Raising a lower bound with T1 and T2 operators, a few at a time: three empty orbitals and three lone pairs of AlN at 3.25 Å

AlN, with its nuclei 3.25 Å apart along z. We keep 6 electrons in 6 localized RHF/cc-pVDZ orbitals, and freeze the other 14. Filled in the mean field: 1 = px(N), 2 = py(N), 3 = s(Al). Empty: 4 = px(Al), 5 = py(Al), 6 = pz(Al).

Let a_p and b_p remove an up and a down electron from orbital p, and E_pq = a_p†a_q + b_p†b_q. Then H = Σ h_pq E_pq + ½ Σ (pq|rs) (E_pq E_rs − δ_qr E_ps) is defined by these rounded integrals, with h_pq = h_qp and (pq|rs) = (qp|rs) = (rs|pq). Any others are set to zero. That can drop small repulsion integrals, apart from their mean field, which we add to h. With that and the rounding, this H is only a model of the active space. Energies are in millihartree.
h11 = −2113, h22 = −2113, h33 = −1493, h44 = −1299, h55 = −1299, h66 = −1309, h14 = 262, h25 = 262, h36 = −131
(11|11) = 564, (11|22) = 510, (11|33) = 164, (11|44) = 198, (11|55) = 190, (11|66) = 186, (22|22) = 564, (22|33) = 164, (22|44) = 190, (22|55) = 198, (22|66) = 186, (33|33) = 366, (33|44) = 309, (33|55) = 309, (33|66) = 321, (44|44) = 294, (44|55) = 263, (44|66) = 272, (55|55) = 294, (55|66) = 272, (66|66) = 317
(12|12) = 27, (13|13) = 4, (14|14) = 45, (15|15) = 3, (16|16) = 3, (23|23) = 4, (24|24) = 3, (25|25) = 45, (26|26) = 3, (34|34) = 64, (35|35) = 64, (36|36) = 67, (45|45) = 15, (46|46) = 17, (56|56) = 17
(11|14) = −119, (11|25) = −104, (11|36) = 34, (22|14) = −104, (22|25) = −119, (22|36) = 34, (33|14) = 37, (33|25) = 37, (33|36) = −5, (44|14) = 23, (44|25) = 17, (44|36) = 6, (55|14) = 17, (55|25) = 23, (55|36) = 6, (66|14) = 22, (66|25) = 22, (66|36) = 11
(12|15) = −8, (12|24) = −8, (12|45) = 4, (13|34) = 15, (13|46) = 2, (14|25) = 38, (14|36) = −5, (15|24) = 3, (15|45) = 3, (16|34) = 4, (16|46) = 5, (23|35) = 15, (23|56) = 2, (24|45) = 3, (25|36) = −5, (26|35) = 4, (26|56) = 5, (34|46) = 4, (35|56) = 4

E₀ is the lowest energy of this finite-basis H for 6 electrons with total spin 0. ⟨H⟩ is linear in the moments γ_pq = ⟨E_pq⟩ and Γ(pq|rs) = ⟨E_pq E_rs⟩ − δ_qr γ_ps, the spin-free one- and two-electron reduced density matrices (RDMs). As H is real, we can take the state to be real, with γ_pq = γ_qp and Γ(pq|rs) = Γ(rs|pq) = Γ(qp|sr). Minimizing ⟨H⟩ over all values of the moments that meet a chosen set of necessary conditions is a semidefinite program, and gives a lower bound (the variational 2-RDM method, or bootstrap).

Our operators are the excitations E_pq, the triplet excitations M_pq = √6 b_p†a_q, the singlet pairs S_pq = b_q a_p + b_p a_q, the triplet pairs T_pq = √6 a_q a_p, the hole pairs S† and T†, and c_p = √2 a_p and c†. The square roots only clear fractions. Averaging a state over all directions of its spin leaves γ and Γ unchanged, so we always do so, for trial states too. Then γ and Γ determine the averages of our operators' products, through ⟨a_p†a_q⟩ = γ_pq/2, ⟨a_p†b_r†b_s a_q⟩ = [2Γ(pq|rs) + Γ(ps|rq)]/6 and ⟨a_p†a_r†a_s a_q⟩ = [Γ(pq|rs) − Γ(ps|rq)]/6, and the same with a and b exchanged.

The N-representability conditions that we impose are:
- Sum rules, two for the number of electrons and one for the total spin: Σ γ_pp = 6, Σ_r Γ(pq|rr) = 5γ_pq and Σ_r Γ(pr|rq) = −γ_pq.
- The square O†O has ⟨O†O⟩ ≥ 0 for every real combination O of the operators in a chosen basis, so that their moment matrix ⟨A†B⟩ is positive semidefinite. It has a block for each type of operator, and the constant 1 counts as type E. Complete blocks give the P (S, T), Q (S†, T†) and G (E, M) conditions.

For a cubic operator O, the three-body terms cancel in the anticommutator {O†, O} = O†O + OO†, which we take as its square. So ⟨{O†, O}⟩ ≥ 0 is one more condition on the same moments (Erdahl). Cubic operators in the basis get blocks of their own, with entries ⟨{A†, B}⟩. The blocks Ec and Ma hold the products E_pq c_r (spin 1/2) and M_pq a_r (spin 3/2), and if complete they give the T2 condition. Sc and Ta hold S_pq c_r (spin 1/2) and T_pq a_r (spin 3/2), and give T1. Not all are independent, as S_pq c_r + S_qr c_p + S_rp c_q = 0.

This H is small enough to diagonalize, so we do that first. To make a trial state, we take the main kets of the exact lowest state, and optimize and round their amplitudes. This trial state, which we don't normalize, gives an upper bound. In its kets, pq creates the singlet pair a_p†b_q† + a_q†b_p†, and pp creates a_p†b_p†.
ψ = 500|11 22 33⟩ + 154|11 25 33⟩ + 154|14 22 33⟩ − 113|11 33 55⟩ − 113|22 33 44⟩ − 108|14 25 33⟩ − 64|11 22 66⟩ − 51|11 22 44⟩ − 51|11 22 55⟩ + 45|14 33 55⟩ + 45|25 33 44⟩ − 30|11 25 44⟩ − 30|14 22 55⟩ − 22|11 25 66⟩ − 22|14 22 66⟩ + 20|11 22 36⟩ + 19|11 44 55⟩ + 19|22 44 55⟩ + 15|11 55 66⟩ + 15|14 25 66⟩ + 15|22 44 66⟩ − 15|33 44 55⟩ + 14|11 25 36⟩ + 14|14 22 36⟩ − 11|11 36 55⟩ − 11|14 25 36⟩ − 11|22 36 44⟩ − 6|11 26 35⟩ − 6|14 55 66⟩ − 6|16 22 34⟩ − 6|25 44 66⟩ + 4|14 36 55⟩ + 4|25 36 44⟩
Its energy is U ≈ −6735.182, and its correlation energy, counted from its first ket, is 73. The orbitals hold 1.69, 1.69, 1.91, 0.33, 0.33 and 0.04 electrons, each rounded separately. By the gap we mean U minus the lower bound, and by a gain or loss a rise or fall of the lower bound. We also use E₀ to judge our progress and decide when to stop.

We start with every linear and quadratic operator in the basis. The bound is then −6744.86.

At each step we look for single operators or small groups that would rule out the current minimizer, and shortlist them, mainly by cheap estimates that use ψ. We try each candidate by solving again, and keep the one that raises the bound most per operator. Those that we show or work through are picked afterwards: the winner, and a sample that favours large gains and violations. Choices are made before rounding, and ties or very near ties are broken arbitrarily. Gains, losses and computed bounds follow from the rounded gaps, so a very small gain or loss shows as zero. Moments, matrix entries, weights and other diagnostics are each rounded from unrounded values, so they can disagree in the last digits, or show as zero when small. Numbers are computed in floating point unless they are called proved. Proved bounds are rounded outwards, and the windows between them come from the printed numbers, as do percentages. By the minimizer we mean the optimal moments, taken near their analytic centre if they aren't unique.

The dual solution is a certificate: it writes ⟨H⟩ as the bound plus nonnegative terms, such as weighted squares. A term's slack is its value in ψ, so the slacks add up to the gap and show where the bound, or ψ, falls short. In a tight certificate, an operator's square can therefore have a large weight only if the operator nearly annihilates ψ. A certificate's split into squares isn't unique, so squares that we quote in different places can come from different splits.

Step 1. The gap is 9.68. We try 30 candidates, and show 6.
Terms with most slack, taking at most one from each block: the square of E36 + 0.94 E11 + 0.94 E22 − 2.1 + … with weight 35 has 3.0; the square of S33† + 0.17 S44† + 0.17 S55† + 0.17 S66† + … with weight 73 has 1.4; the square of M44 + M55 + 0.97 M66 + 0.95 M11 + … with weight 56 has 0.6.
The off-diagonal moments that lower the minimizer's energy most, relative to ψ, are Γ(11|36) = 0.08 (0.17 in ψ; coefficient 68 in ⟨H⟩, counting every term with this moment), Γ(22|36) = 0.08 (0.17 in ψ; coefficient 68 in ⟨H⟩), Γ(34|34) = −0.24 (−0.16 in ψ; coefficient 64 in ⟨H⟩) and Γ(35|35) = −0.24 (−0.16 in ψ; coefficient 64 in ⟨H⟩).
Gains from some candidates: M31a3 and M63a4 → 0.40; M31a3, M63a4 and M64a6 → 0.66; M32a3 → 0.01; M32a5 and M52a3 → 0.08; S33c6, S44c6 and S55c6 → 0.57; S34c6 → 0.00.
A larger group can help where its members can't. So when progress is slow, we may also add many of a block's operators at once, and repeatedly drop those that the certificate needs least. Of the groups along the way that are small enough for one step (never over 14) and keep over 15% of the gain that the pruning starts with, we take the one that gains most per operator. Blocks that are hardly violated or lack fewer than four operators are left out. A dash means that the operators added gain too little to be worth pruning, or that pruning left no such group. In blocks Ec, Ma and Sc the pruning starts from only 64 of the missing operators.
block | lowest eigenvalue if complete | missing operators | gain from all | group left by pruning | its gain | per operator
Ec | −0.19 | 216 | 9.35 | E11c3, E11c6, E14c6, E22c3, E22c6, E25c6, E33c3, E33c4, E33c5, E34c3, E35c3, E36c3, E41c6, E63c3 | 1.10 | 0.079
Ma | −0.17 | 90 | 6.44 | M31a3, M31a6, M32a3, M32a6, M63a4, M63a5 | 3.41 | 0.57
Sc | −0.24 | 90 | 4.52 | S23c5, S33c6, S35c2, S44c6, S55c6 | 0.59 | 0.12
Ta | −0.000046 | 20 | 0.00 | – | – | –
We keep M31a3, M31a6, M32a3, M32a6, M63a4 and M63a5.

Step 2. The gap is 6.27. We try 30 candidates, and show 7.
Slack in each block or other part of the certificate, leaving out any that rounds to zero: E 2.0, M 0.8, S 0.3, S† 2.0, T 0.2, T† 0.1, Ma 0.9.
Terms with most slack: the square of S33† + 0.16 S66† + 0.15 S44† + 0.15 S55† + … with weight 95 has 1.3; the square of E11 + E22 − 0.54 E14 − 2.77 + … with weight 59 has 1.0.
Off the diagonal, the energy is lowered most by Γ(34|34) = −0.22 (−0.16 in ψ; coefficient 64 in ⟨H⟩), Γ(35|35) = −0.22 (−0.16 in ψ; coefficient 64 in ⟨H⟩), Γ(14|52) = 0.43 (0.47 in ψ; coefficient 76 in ⟨H⟩) and Γ(14|66) = −0.06 (0.00 in ψ; coefficient 44 in ⟨H⟩).
Gains from some candidates: M31a4, M32a5, M33a6, M41a3 and M52a3 → 1.05; M33a5 → 0.08; M43a6 → 0.02; M61a3 → 0.11; M62a3 → 0.11; S23c5, S33c6, S35c2, S44c6 and S55c6 → 0.48; S33c6, S44c6 and S55c6 → 0.37.
We again add many operators at once and prune them. In blocks Ec, Ma and Sc the pruning starts from only 64 of the missing operators.
block | lowest eigenvalue if complete | missing operators | gain from all | group left by pruning | its gain | per operator
Ec | −0.18 | 216 | 5.94 | E11c3, E11c6, E14c6, E22c3, E22c6, E25c6, E33c3, E34c4, E35c5, E36c3, E41c6, E44c6, E52c6, E55c6 | 0.79 | 0.056
Ma | −0.17 | 84 | 3.03 | M31a4, M32a5, M33a4, M33a5, M33a6, M41a3, M52a3, M61a3, M62a3, M63a6 | 2.00 | 0.20
Sc | −0.22 | 90 | 2.05 | S33c6, S44c6, S55c6 | 0.37 | 0.12
Ta | −0.016 | 20 | 0.03 | – | – | –
We keep M31a4, M32a5, M33a6, M41a3 and M52a3.

Step 3. The gap is 5.22. We try 51 candidates, and show 7.
Gains from some candidates: M13a6 and M33a4 → 0.10; M13a6, M33a4 and M61a3 → 0.36; M23a6 and M33a5 → 0.10; M33a4 and M61a3 → 0.22; M43a6 → 0.02; M61a3 → 0.14; S33c6, S44c6 and S55c6 → 0.03.
We again add many operators at once and prune them. In blocks Ec, Ma and Sc the pruning starts from only 64 of the missing operators.
block | lowest eigenvalue if complete | missing operators | gain from all | group left by pruning | its gain | per operator
Ec | −0.12 | 216 | 4.89 | E11c3, E11c6, E14c6, E22c3, E22c6, E25c6, E33c3, E34c4, E35c5, E36c3, E41c6, E44c6, E52c6, E55c6 | 0.73 | 0.052
Ma | −0.11 | 79 | 1.98 | M33a4, M33a5, M61a3, M62a3, M63a6 | 0.95 | 0.19
Sc | −0.13 | 90 | 1.19 | S11c4, S12c5, S13c6, S22c4, S33c1, S33c6, S44c1, S44c3, S44c6, S45c2, S55c1, S55c3, S55c6, S66c3 | 0.29 | 0.021
Ta | −0.0027 | 20 | 0.00 | – | – | –
We keep M33a4, M33a5, M61a3, M62a3 and M63a6.

If a square averages to −v at the minimizer, forcing it up to zero should raise the bound by about kv²/2, where k is its stiffness. A new operator often gains more than that, since it allows other squares too. One extra solve gives the stiffness of every square: 1/k = gᵀ(∇²Φ)⁻¹g, where g is the gradient of that average with respect to the independent moments, and Φ = −μ Σ log det is the interior-point solver's barrier, summed over the blocks and scalar inequalities, at the central path's point with μ = gap/200.

Step 4. The gap is 4.27. We try 30 candidates, and show 8.
Slack by part: E 1.57, M 0.42, S 0.12, S† 1.22, T† 0.05, Ma 0.89.
Terms with most slack: the square of S33† + 0.18 S36† + 0.16 S66† + 0.15 S44† + … with weight 96 has 1.2; the square of E11 + E22 − 0.56 E14 − 2.76 + … with weight 53 has 0.8; the square of M33a6 − 0.23 M31a4 − 0.23 M32a5 + 0.2 M63a6 + … with weight 13 has 0.44.
(a) The minimizer has Γ(35|53) = −0.24 (−0.30 in ψ; coefficient 64 in ⟨H⟩) and Γ(23|56) = −0.029 (−0.001 in ψ; coefficient 4 in ⟨H⟩). For A = M33a5 and B = M23a6,
⟨{A†, A}⟩ = 3γ33 − 3Γ(33|33) − Γ(33|55) − 2Γ(35|53) = 0.025
⟨{A†, B}⟩ = −2Γ(23|56) − Γ(26|53) = 0.046, ⟨{B†, B}⟩ = 3γ22 − 2Γ(22|33) − 2Γ(22|66) − Γ(23|32) − Γ(26|62) + Γ(33|66) − Γ(36|63) = 0.039
So O = A − 0.9B has ⟨{O†, O}⟩ = −0.026, against 0.12 in ψ.
Adding M23a6 would give the enlarged matrix the lowest eigenvalue −0.051, whose eigenvector's square has stiffness 69, which suggests a gain of 0.09. It gains 0.16.
(b) The minimizer has Γ(66|66) = 0.09 (0.03 in ψ). For A = M61a6, B = M31a3 and C = M31a6,
⟨{A†, A}⟩ = 3γ66 − Γ(11|66) − 2Γ(16|61) − 3Γ(66|66) = −0.002
⟨{A†, B}⟩ = −Γ(33|66) − 2Γ(36|63) = −0.001, ⟨{B†, B}⟩ = 3γ33 − Γ(11|33) − 2Γ(13|31) − 3Γ(33|33) = 0.03
⟨{A†, C}⟩ = 3γ36 − 2Γ(11|36) − Γ(13|61) − 3Γ(36|66) = 0.105, ⟨{B†, C}⟩ = Γ(11|36) − Γ(13|61) − 3Γ(33|36) = −0.14, ⟨{C†, C}⟩ = 3γ33 − 2Γ(11|33) + Γ(11|66) − Γ(13|31) − Γ(16|61) − 2Γ(33|66) − Γ(36|63) = 0.83
So O = A − 0.5B − 0.2C has ⟨{O†, O}⟩ = −0.030, against 0.032 in ψ.
Adding M61a6 would give eigenvalue −0.036 and stiffness 41, so we expect 0.03. It gains 0.20.
(c) The minimizer has Γ(34|43) = −0.24 (−0.30 in ψ; coefficient 64 in ⟨H⟩) and Γ(13|46) = −0.029 (−0.001 in ψ; coefficient 4 in ⟨H⟩). For A = M33a4, B = M13a6 and C = M63a4,
⟨{A†, A}⟩ = 3γ33 − 3Γ(33|33) − Γ(33|44) − 2Γ(34|43) = 0.025
⟨{A†, B}⟩ = −2Γ(13|46) − Γ(16|43) = 0.046, ⟨{B†, B}⟩ = 3γ11 − 2Γ(11|33) − 2Γ(11|66) − Γ(13|31) − Γ(16|61) + Γ(33|66) − Γ(36|63) = 0.04
⟨{A†, C}⟩ = 3γ36 − 3Γ(33|36) − Γ(34|46) − 2Γ(36|44) = −0.10, ⟨{B†, C}⟩ = −3Γ(16|46) = 0.10, ⟨{C†, C}⟩ = 3γ66 + Γ(33|44) − 2Γ(33|66) − Γ(34|43) − Γ(36|63) − 2Γ(44|66) − Γ(46|64) = 0.85
So O = A − 0.9B + 0.2C has ⟨{O†, O}⟩ = −0.067, against 0.11 in ψ.
Adding M13a6 would give eigenvalue −0.051 and stiffness 69, so we expect 0.09. It gains 0.16.
Gains from other candidates: M25a6 → 0.02; M62a6 → 0.20; S33c6, S44c6 and S55c6 → 0.15; S46c3 → 0.00; T12a5 and T13a6 → 0.01.
We keep M61a6, which takes two electrons from px(N) and pz(Al) and puts one into pz(Al). The new certificate has M61a6 in the square of M31a3 + 0.23 M33a4 − 0.2 M61a6 + 0.14 M63a4 + …, with weight 28, and its cross terms with M61a6 supply 23 of the coefficient 67 of Γ(36|63) in ⟨H⟩.

Step 5. The gap is 4.07. We try 29 candidates, and show 8.
(a) The minimizer has Γ(34|43) = −0.22 (−0.30 in ψ; coefficient 64 in ⟨H⟩) and Γ(11|33) = 3.29 (3.23 in ψ). For A = M33a4, B = M13a6 and C = M63a4,
⟨{A†, A}⟩ = 3γ33 − 3Γ(33|33) − Γ(33|44) − 2Γ(34|43) = 0.023
⟨{A†, B}⟩ = −2Γ(13|46) − Γ(16|43) = 0.044, ⟨{B†, B}⟩ = 3γ11 − 2Γ(11|33) − 2Γ(11|66) − Γ(13|31) − Γ(16|61) + Γ(33|66) − Γ(36|63) = 0.035
⟨{A†, C}⟩ = 3γ36 − 3Γ(33|36) − Γ(34|46) − 2Γ(36|44) = −0.10, ⟨{B†, C}⟩ = −3Γ(16|46) = 0.07, ⟨{C†, C}⟩ = 3γ66 + Γ(33|44) − 2Γ(33|66) − Γ(34|43) − Γ(36|63) − 2Γ(44|66) − Γ(46|64) = 0.76
So O = A − 0.9B + 0.2C has ⟨{O†, O}⟩ = −0.063, against 0.11 in ψ.
Adding M13a6 would give eigenvalue −0.047 and stiffness 59, so we expect 0.07. It gains 0.13.
(b) The minimizer has γ66 = 0.10 (0.04 in ψ) and Γ(15|51) = −0.19 (−0.26 in ψ; coefficient 3 in ⟨H⟩). For A = T14a5 and B = T35a6,
⟨{A†, A}⟩ = 6 − 3γ11 − 3γ44 − 3γ55 + Γ(11|44) + Γ(11|55) − Γ(14|41) − Γ(15|51) + Γ(44|55) − Γ(45|54) = −0.002
⟨{A†, B}⟩ = −Γ(13|46) + Γ(16|43) = 0.033, ⟨{B†, B}⟩ = 6 − 3γ33 − 3γ55 − 3γ66 + Γ(33|55) + Γ(33|66) − Γ(35|53) − Γ(36|63) + Γ(55|66) − Γ(56|65) = 0.01
So O = A − 0.8B has ⟨{O†, O}⟩ = −0.048, against 0.041 in ψ.
Adding T14a5 and T35a6 would give eigenvalue −0.029 and stiffness 74, so we expect 0.03. They gain 0.04, though neither helps alone.
(c) The minimizer has Γ(66|66) = 0.08 (0.03 in ψ) and Γ(26|62) = 0.001 (−0.034 in ψ; coefficient 3 in ⟨H⟩). For A = M62a6 and B = M32a6,
⟨{A†, A}⟩ = 3γ66 − Γ(22|66) − 2Γ(26|62) − 3Γ(66|66) = −0.022
⟨{A†, B}⟩ = 3γ36 − 2Γ(22|36) − Γ(23|62) − 3Γ(36|66) = 0.11, ⟨{B†, B}⟩ = 3γ33 − 2Γ(22|33) + Γ(22|66) − Γ(23|32) − Γ(26|62) − 2Γ(33|66) − Γ(36|63) = 0.77
So O = A − 0.1B has ⟨{O†, O}⟩ = −0.036, against 0.015 in ψ.
Adding M62a6 would give eigenvalue −0.046 and stiffness 20, so we expect 0.02. It gains 0.15.
Gains from other candidates: M22a3 → 0.01; M23a6 → 0.11; M43a4 → 0.02; M64a6 → 0.02; S33c6, S44c6 and S55c6 → 0.11.
We keep M62a6, which takes two electrons from py(N) and pz(Al) and puts one into pz(Al).

Step 6. The gap is 3.92. We try 45 candidates, and show 7.
Gains from some candidates: M13a6 → 0.08; M23a6 → 0.08; S25c6, S33c6 and S55c6 → 0.00; S33c6 and S44c6 → 0.00; S33c6, S44c6 and S55c6 → 0.07; T12a4, T14a5 and T23a6 → 0.01; T12a4, T14a5 and T35a6 → 0.01.
We again add many operators at once and prune them. In blocks Ec, Ma and Sc the pruning starts from only 64 of the missing operators.
block | lowest eigenvalue if complete | missing operators | gain from all | group left by pruning | its gain | per operator
Ec | −0.14 | 216 | 3.59 | E11c3, E14c3, E22c3, E25c3, E33c3, E34c4, E35c5, E41c3, E52c3, E55c3, E66c3 | 0.70 | 0.064
Ma | −0.088 | 72 | 0.68 | M13a6, M23a6 | 0.18 | 0.090
Sc | −0.14 | 90 | 0.65 | S11c5, S12c4, S22c5, S33c2, S33c5, S33c6, S36c2, S36c5, S44c2, S44c6, S45c1, S55c2, S55c6 | 0.14 | 0.011
Ta | −0.025 | 20 | 0.03 | – | – | –
We keep M13a6 and M23a6.

Step 7. The gap is 3.74. We try 46 candidates, and show 5.
Gains from some candidates: M22a3 → 0.02; M41a5, M42a4 and M51a4 → 0.04; M43a4 → 0.02; S33c6, S44c6 and S55c6 → 0.03; T15a6 and T24a6 → 0.01.
We again add many operators at once and prune them. In blocks Ec, Ma and Sc the pruning starts from only 64 of the missing operators.
block | lowest eigenvalue if complete | missing operators | gain from all | group left by pruning | its gain | per operator
Ec | −0.10 | 216 | 3.41 | E11c3, E11c6, E14c6, E22c3, E22c6, E25c6, E33c3, E35c5, E36c3, E41c6, E44c6, E52c6, E55c6, E63c3 | 0.56 | 0.040
Ma | −0.057 | 70 | 0.50 | M34a6, M35a6, M41a4, M42a5, M43a6, M51a5, M52a4, M53a6 | 0.16 | 0.020
Sc | −0.091 | 90 | 0.49 | S11c3, S14c3, S22c3, S25c3, S33c6, S34c1, S35c2, S44c3, S44c6, S46c1, S55c3, S55c6, S56c2, S66c3 | 0.10 | 0.007
Ta | −0.011 | 20 | 0.03 | – | – | –
We keep E11c3, E11c6, E14c6, E22c3, E22c6, E25c6, E33c3, E35c5, E36c3, E41c6, E44c6, E52c6, E55c6 and E63c3.

Step 8. The gap is 3.18. We try 48 candidates, and show 7.
The minimizer has Γ(33|44) = 0.49 (0.60 in ψ) and Γ(33|55) = 0.50 (0.60 in ψ). For A = T13a5 and B = T23a4,
⟨{A†, A}⟩ = 6 − 3γ11 − 3γ33 − 3γ55 + Γ(11|33) + Γ(11|55) − Γ(13|31) − Γ(15|51) + Γ(33|55) − Γ(35|53) = 0.639
⟨{A†, B}⟩ = Γ(12|54) − Γ(14|52) = −0.649, ⟨{B†, B}⟩ = 6 − 3γ22 − 3γ33 − 3γ44 + Γ(22|33) + Γ(22|44) − Γ(23|32) − Γ(24|42) + Γ(33|44) − Γ(34|43) = 0.630
So O = A + B has ⟨{O†, O}⟩ = −0.029, against 0.0007 in ψ.
Adding T13a5 and T23a4 would give eigenvalue −0.015 and stiffness 120, so we expect 0.01. They gain 0.02, though neither helps alone.
Other candidates:
add | lowest eigenvector of the enlarged matrix | eigenvalue −v | eigenvector's square in ψ | k | kv²/2 | gain
E34c4 | 0.6 E36c3 − 0.5 E33c3 − 0.3 E52c6 − 0.06 E34c4 + … | −0.0049 | 0.016 | 9100 | 0.11 | 0.09
E63c6 | 0.6 E36c3 − 0.4 E33c3 − 0.3 E52c6 + 0.1 E63c6 + … | −0.0013 | 0.017 | 8800 | 0.01 | 0.02
E65c5 | 0.7 E36c3 − 0.4 E33c3 − 0.3 E52c6 + 0.1 E65c5 + … | −0.0015 | 0.015 | 9200 | 0.01 | 0.01
E66c6 | 0.6 E36c3 − 0.4 E33c3 − 0.3 E66c6 − 0.3 E52c6 + … | −0.0051 | 0.015 | 4600 | 0.06 | 0.08
M41a4 | 0.9 M41a4 − 0.4 M31a3 − 0.3 M61a6 − 0.09 M31a6 + … | −0.024 | 0.0087 | 20 | 0.01 | 0.01
S33c6, S44c6, S55c6 | S33c6 + 0.1 S44c6 + 0.1 S55c6 | −0.062 | 0.022 | 18 | 0.03 | 0.04
We keep E34c4, which takes two electrons from px(Al) and puts one into s(Al).

Step 9. The gap is 3.09. We try 31 candidates, and show 7.
Slack by part: E 0.41, M 0.15, S 0.09, S† 1.15, T† 0.05, Ec 0.33, Ma 0.91.
Terms with most slack: the square of S33† + 0.21 S36† + 0.15 S66† + 0.15 S44† + … with weight 98 has 1.1; the square of M33a6 + 0.11 M63a6 − 0.11 M31a4 − 0.11 M32a5 + … with weight 25 has 0.43.
The minimizer has γ33 = 1.891 (1.913 in ψ) and Γ(33|66) = 0.044 (0.011 in ψ). For A = M33a6, B = M31a4, C = M13a4 and D = M52a3,
⟨{A†, A}⟩ = 3γ33 − 3Γ(33|33) − Γ(33|66) − 2Γ(36|63) = 0.0231
⟨{A†, B}⟩ = Γ(13|46) − Γ(16|43) = −0.0316, ⟨{B†, B}⟩ = 3γ33 − 2Γ(11|33) + Γ(11|44) − Γ(13|31) − Γ(14|41) − 2Γ(33|44) − Γ(34|43) = 0.086
⟨{A†, C}⟩ = −2Γ(13|64) − Γ(14|63) = 0.054, ⟨{B†, C}⟩ = −3Γ(13|13) = −0.062, ⟨{C†, C}⟩ = 3γ11 − 2Γ(11|33) − 2Γ(11|44) − Γ(13|31) − Γ(14|41) + Γ(33|44) − Γ(34|43) = 0.26
⟨{A†, D}⟩ = Γ(25|36) + 2Γ(26|35) = −0.224, ⟨{B†, D}⟩ = 0, ⟨{C†, D}⟩ = Γ(14|25) + 2Γ(15|24) = 0.00, ⟨{D†, D}⟩ = 3γ55 + Γ(22|33) − 2Γ(22|55) − Γ(23|32) − Γ(25|52) − 2Γ(33|55) − Γ(35|53) = 4.36
So O = A + 0.2B − 0.15C + 0.05D has ⟨{O†, O}⟩ = −0.0042, against 0.015 in ψ.
Adding M13a4 would give eigenvalue −0.0052 and stiffness 390, so we expect 0.01. It gains 0.02.
Other candidates:
add | eigenvector | −v | in ψ | k | kv²/2 | gain
E36c6, E44c3, E55c3 | 0.9 E33c3 − 0.2 E11c3 − 0.2 E22c3 − 0.2 E44c3 + … | −0.022 | 0.011 | 1300 | 0.31 | 0.23
E64c4 | 0.6 E36c3 − 0.4 E33c3 + 0.3 E11c6 + 0.1 E64c4 + … | −0.0015 | 0.014 | 12000 | 0.01 | 0.02
E66c6 | 0.6 E36c3 − 0.4 E33c3 − 0.3 E66c6 − 0.3 E41c6 + … | −0.0053 | 0.013 | 5600 | 0.08 | 0.09
M41a4 | 0.7 M41a4 − 0.5 M31a3 − 0.4 M61a6 − 0.1 M31a6 + … | −0.015 | 0.011 | 26 | <0.01 | 0.02
M42a5, M51a5, M52a4 | 0.6 M51a5 + 0.6 M52a4 + 0.4 M42a5 − 0.2 M31a3 + … | −0.037 | 0.0087 | 64 | 0.04 | 0.06
M65a6 | 0.8 M62a6 − 0.5 M65a6 + 0.1 M32a3 − 0.1 M63a5 + … | −0.013 | 0.0087 | 34 | <0.01 | 0.01
We keep E66c6, which takes two electrons from pz(Al) and puts one into pz(Al).

At steps 5 and 8 we also tried adding many operators at once and pruning them, but got no better small group. With 36 operators added, the bound is −6738.18 and the gap is 3.00. We stop here to keep the program small.

To judge what completing one block would gain, we can add up kv²/2 over the negative eigenvectors that it would have at the last minimizer:
block | lowest eigenvalue | Σ kv²/2 | gain
Ec | −0.068 | 1.8 | 2.67
Ma | −0.065 | 0.47 | 0.48
Sc | −0.070 | 0.30 | 0.35
Ta | −0.018 | 0.05 | 0.05
Completing every cubic block would leave a gap of 0.324.

To see which of the first 8 choices still matter, we take each out of the final basis in turn:
operators | gain when added | loss if removed now
M31a3, M31a6, M32a3, M32a6, M63a4, M63a5 | 3.41 | 2.96
M31a4, M32a5, M33a6, M41a3, M52a3 | 1.05 | 1.42
M33a4, M33a5, M61a3, M62a3, M63a6 | 0.95 | 1.09
M61a6 | 0.20 | 0.00
M62a6 | 0.15 | 0.00
M13a6, M23a6 | 0.18 | 0.12
E11c3, E11c6, E14c6, E22c3, E22c6, E25c6, E33c3, E35c5, E36c3, E41c6, E44c6, E52c6, E55c6, E63c3 | 0.56 | 0.74
E34c4 | 0.09 | 0.10

A cheaper search takes the candidate with the highest score per operator at each step, without trying the others. Let −v be the lowest eigenvalue that the candidate's block would have at the minimizer, and s the average in ψ of that eigenvector's square. To offset the factors √6, we divide the violations in blocks Ma and Ta by 1.5 before comparing them. From the same start, each score picks up to 16 operators, and stops sooner if it finds no candidate that fits. These are its picks, and the gap after each:
By the violation v: S33c6, S44c6 and S55c6 → 9.11; S33c4, S34c6, S36c4 and S66c1 → 8.94; S13c4 and S34c1 → 8.71; S44c1 → 8.61; S35c6 → 8.56; S36c1 → 8.44; S23c4, S26c4, S35c4 and S56c4 → 7.83.
By the relative violation v/(v + s): M41a4 → 9.67; T14a6 → 9.66; T13a4 → 9.66; T23a5 → 9.66; M52a5 → 9.63; M11a4 → 9.61; M22a5 → 9.59; M64a6 → 9.59; M65a6 → 9.59; M61a6 → 9.58; M32a3 → 9.49; M32a6 → 8.83; M33a5 → 8.42; M33a6 → 8.40; M31a3 → 8.13; M31a6 → 6.92.
By their product v²/(v + s): S33c6, S44c6 and S55c6 → 9.11; M31a3, M31a6, M41a4 and M63a4 → 8.02; T14a6 → 7.93; M32a3 and M32a6 → 6.64; S22c6, S23c5, S25c6 and S35c2 → 6.28; S13c4 and S34c1 → 5.97.
By the estimate kv²/2, capped at gap × v/(v + s): M31a3 and M63a4 → 9.28; M31a6 → 8.49; M32a3 and M32a6 → 7.15; M63a5 → 6.27; S33c6, S44c6 and S55c6 → 5.90; M61a3 → 5.77; M33a6 and M41a3 → 5.62; M52a3 → 5.33; M33a4 → 5.17; M63a6 → 4.94; M32a5 → 4.80.
The search above, which also tried larger groups, and added many operators at once and pruned them, left 4.27 after 16 operators.

The sum-of-squares certificate for the conditions that we chose, rounded to rational numbers and verified in exact arithmetic, proves E₀ ≥ −6738.19. These are some of its main squares:
weight | operator | slack
144 | T12† − 0.24 T15† + 0.24 T24† + 0.06 T45† | 0.05
99 | S33† + 0.21 S36† + 0.15 S66† + 0.14 S44† + … | 1.07
42 | E11 + E22 − 0.55 E25 − 2.96 + … | 0.32
26 | M31a3 + 0.19 M33a4 + 0.12 M63a4 + 0.12 M31a6 + … | 0.06
26 | M32a3 + 0.19 M33a5 + 0.12 M63a5 + 0.12 M32a6 + … | 0.06
12 | E36c3 − 0.67 E33c3 − 0.39 E41c6 − 0.39 E52c6 + … | 0.37
To see why S33† and S66† go together, note that S33†|11 22 66⟩ = S66†|11 22 33⟩. These kets have amplitudes −64 and 500 in ψ, so they cancel in S33† + 0.13 S66†. Its square averages to 0.087 in ψ, against 0.15 for S33† alone.
Note that (M31a3)†|14 22 36⟩ = −(M31a6)†|14 22 33⟩ and (M31a3)†|16 22 34⟩ = (M31a6)†|14 22 33⟩. In ψ, |14 22 36⟩, |16 22 34⟩ and |14 22 33⟩ have amplitudes 14, −6 and 154, so they cancel in the adjoint of M31a3 + 0.13 M31a6. Its square averages to 0.016 in ψ, against 0.035 for M31a3 alone.
Note that (M32a3)†|11 25 36⟩ = −(M32a6)†|11 25 33⟩ and (M32a3)†|11 26 35⟩ = (M32a6)†|11 25 33⟩. In ψ, |11 25 36⟩, |11 26 35⟩ and |11 25 33⟩ have amplitudes 14, −6 and 154, so they cancel in the adjoint of M32a3 + 0.13 M32a6. Its square averages to 0.016 in ψ, against 0.035 for M32a3 alone.

With the trial state, we have proved −6738.19 ≤ E₀ ≤ −6735.18, a window of 3.01, or 4.1% of ψ's correlation energy. Our earlier diagonalization gave E₀ ≈ −6735.28, so the lower bound is off by 2.91 and the upper by 0.10.